Building a superpotential for the Lennard-Jones (12,4) potential, one function at a time

In the continuum in three dimensions, H = −∇² + V(r) (ħ = 1, mass ½), with V(r) = 30(1/(2r¹²) − 3/(2r⁴)). Bound the lowest level E with ℓ = 0 and with ℓ = 1 by factorizing H. Errors are relative to the binding energy.

Bounds are rounded outwards (lower ones down, upper ones up). Errors come from the printed numbers, unless stated otherwise.

For ℓ = 0 and any φ(r), let A = d/dr − 1/r + φ. On reduced radial functions H = A†A + L, where L = V + φ′ + 2φ/r − φ², so E ≥ inf L (Barta), as A†A ≥ 0. If the solution of Au = 0 has a finite norm and energy, it gives the upper bound ⟨L⟩. Maximizing inf L is a convex problem. Of 30 candidate terms, each step adds the one that does best and can be rounded and proved in interval arithmetic, with near ties going to the shorter formula. A few of the others, picked by rank, are compared with it, using unrounded and uncertified optima. The tables give each step's bounds, L at a few radii, and the time to round and prove the lower bound. Errors are measured from the middle of the node count's interval.

1. Alone, r e^(−4r²) leaves an error of 134%. Using 1/r⁶ instead would make it 1.2 times as large, and using r/(25 + r²) instead would make it 1.3 times as large. With φ = −116r e^(−4r²), L = 15/r¹² − 45/r⁴ − 348e^(−4r²) + 928r²e^(−4r²) − 13456r²e^(−8r²) ≥ −24, tightest at r ≈ 0.99.
2. Adding r e^(−0.04r²) removes 87% of the error. That gain would be 98% as large with r e^(−0.2r), 93% with e^(−0.2r) and 21% with 1/r⁶. With φ = −187r e^(−4r²) + 1.71r e^(−0.04r²), L = 15/r¹² − 45/r⁴ + 5.13e^(−0.04r²) − 0.1368r²e^(−0.04r²) − 2.9241r²e^(−0.08r²) − 561e^(−4r²) + 1496r²e^(−4r²) + 639.54r²e^(−4.04r²) − 34969r²e^(−8r²) ≥ −12, tightest at r ≈ 0.93, 1.2 and 3.7.
3. Adding r/(25 + r²) removes 12% of the error. That gain would be 93% as large with r/√(25 + r²), 40% with a constant and 6.9% with 1/r⁶. With φ = −196r e^(−4r²) + 3.7r e^(−0.04r²) − 46.2r/(25 + r²), φ′ = 196(8r² − 1)e^(−4r²) + (3.7 − 0.296r²)e^(−0.04r²) + 46.2(5 + r)(r − 5)/(25 + r²)² and L ≥ −11.8, tightest at r ≈ 0.91, 1.2 and 3.3.

A validated node count gives −10.27 < E < −10.26.
step | lower | error | upper | error | L(0.8) | L(1) | L(1.2) | L(1.5) | L(2) | time
1 | −24 | 134% | u ∉ L² | – | 76.0 | −23.9 | −17.1 | −8.6 | −2.8 | 30 ms
2 | −12 | 17% | u ∉ L² | – | 39.3 | −11.3 | −11.9 | −9.4 | −7.4 | 90 ms
3 | −11.8 | 15% | u ∉ L² | – | 31.8 | −10.1 | −11.6 | −9.9 | −8.4 | 0.1 s

Refitting without one term multiplies the final unrounded error by 12 (r e^(−4r²)), 1.8 (r e^(−0.04r²)) and 1.1 (r/(25 + r²)). At step 2 the dual optimum (uncertified), the lowest-energy distribution that these terms can't rule out, puts probabilities 0.1899, 0.6925 and 0.1176 at r ≈ 0.9254, 1.213 and 3.722. Its ⟨r⟩ ≈ 1.45 and ⟨V⟩ ≈ −17.8 compare with the true 1.27 and −17.0.

For ℓ = 1, L = V + φ′ + 4φ/r − φ².

1. Alone, r e^(−0.04r²) leaves an error of 173%. Using r/(25 + r²) instead would make it about the same, and using r e^(−0.2r) instead would make it about the same. With φ = 2r e^(−0.04r²), L = 15/r¹² − 45/r⁴ + 10e^(−0.04r²) − 0.16r²e^(−0.04r²) − 4r²e^(−0.08r²) ≥ −24.3, tightest at r ≈ 1.0.
2. Adding r e^(−4r²) removes 70% of the error. That gain would be 83% as large with 1/r⁶. With φ = 1.96r e^(−0.04r²) − 144r e^(−4r²), L = 15/r¹² − 45/r⁴ + 9.8e^(−0.04r²) − 0.1568r²e^(−0.04r²) − 3.8416r²e^(−0.08r²) − 720e^(−4r²) + 1152r²e^(−4r²) + 564.48r²e^(−4.04r²) − 20736r²e^(−8r²) ≥ −13.49, tightest at r ≈ 0.98 and 3.9.
3. Adding r e^(−0.25r²) removes 74% of the error. That gain would be 98% as large with r/(4 + r²). With φ = 1.6r e^(−0.04r²) − 180r e^(−4r²) + 1.2r e^(−0.25r²), φ′ = (1.6 − 0.128r²)e^(−0.04r²) + 180(8r² − 1)e^(−4r²) + 0.6(2 − r²)e^(−0.25r²) and L ≥ −10.11, tightest at r ≈ 0.93 and 1.3.

A validated node count gives −8.904 < E < −8.903.
step | lower | error | upper | error | L(0.8) | L(1) | L(1.2) | L(1.5) | L(2) | time
1 | −24.3 | 173% | u ∉ L² | – | 115.6 | −24.2 | −15.9 | −7.5 | −6.5 | 30 ms
2 | −13.49 | 52% | u ∉ L² | – | 64.78 | −13.39 | −10.83 | −6.99 | −6.15 | 60 ms
3 | −10.11 | 14% | u ∉ L² | – | 40.39 | −9.02 | −9.92 | −8.94 | −8.13 | 0.1 s

At step 3 the dual optimum (uncertified), the lowest-energy distribution that these terms can't rule out, puts probabilities 0.142, 0.829 and 0.029 at r ≈ 0.921, 1.26 and 3.32. Its ⟨r⟩ ≈ 1.27 and ⟨V⟩ ≈ −17.2 compare with the true 1.28 and −16.6.